Bound states of a waveguide link with two leads

· · A · ·
· B C D →
← E · F ·

The lettered columns are 2, 3 and 3 wide, and the rows, from the top, 2, 2 and 3 high. Each arrow continues its row or column to infinity. With hard walls, bound the eigenvalues λₙ of −∇² below the continuum.

Bounds are rounded outwards (lower ones down, upper ones up).

The leads are 2 and 3 wide, so the continuum's edge is π²/9 = 1.096623. Cutting off the leads and separating these pieces, with Neumann conditions on all sides that aren't entirely wall, can only lower any level that lies below the edge:

piece | size | hard on | levels/π²
AC | 3×4 | bottom, top | 0 + (1/4)² = 1/16; too high: (1/3)² + (1/4)² = 25/144
B | 2×2 | left, top | too high: (1/4)² + (1/4)² = 1/8
D | 3×2 | top | 0 + (1/4)² = 1/16; too high: (1/3)² + (1/4)² = 25/144
E | 2×3 | right, bottom | (1/4)² + (1/6)² = 13/144; too high: (1/4)² + (1/2)² = 5/16
F | 3×3 | left, right, bottom | too high: (1/3)² + (1/6)² = 5/36

With three values below 1/9, at most three levels lie there. Hard walls around DF give 34/225, too high to show binding.

Hersch's method gives each shared border its own number p, and adds p∫ψ² over that border to the energy on one side and −p∫ψ² on the other, which changes nothing in total. Each rectangle then separates into intervals with these Robin coefficients at their ends (∞ at walls, 0 at leads), and the lettered part's energy is at least the lowest rectangle's level. The table gives each interval's two coefficients and its ground state, with rounded constants and coordinates measured within the rectangle, and adds up the exact levels, each rounded down.

cell | x ends: ground state | y ends: ground state | level ≥
A | (∞, ∞): sin(πx/3) | (−0.55, ∞): sinh(0.277(2−y)) | 1.096 − 0.077 = 1.019
B | (∞, 0): sin(πx/4) | (−0.2, ∞): sin(0.632(2−y)) | 0.616 + 0.399 = 1.015
C | (0, −0.14): cosh(0.232x) | (∞, 0.55): sin(1.03y) | −0.054 + 1.061 = 1.007
D | (0.14, 0): cos(0.202(3−x)) | (0.41, ∞): sin(0.983(2−y)) | 0.040 + 0.966 = 1.006
E | (0, ∞): cos(πx/4) | (∞, 0.2): sin(0.627y) | 0.616 + 0.392 = 1.008
F | (∞, ∞): sin(πx/3) | (∞, −0.41): sinh(0.283y) | 1.096 − 0.081 = 1.015

The lowest is 1.006, which is below the edge and decides nothing.

Cut each lead off. A hard wall at the cut raises the levels. A Robin wall with the coefficient κ = √(t − ε), where t is that lead's threshold, can only lower any level that lies below the energy ε. With ε at the edge, finite elements (Lehmann–Goerisch from below, Ritz from above) bracket the count:

lead kept, in widths | Robin levels ≥ | hard levels ≤ | count | time
0 | 1.270 | 1.331 | 0 | 0.3 s
1/2 | 1.220 | 1.284 | 0 | 0.3 s
3/2 | 1.140 | 1.269 | 0 | 0.3 s

So no level lies below the edge.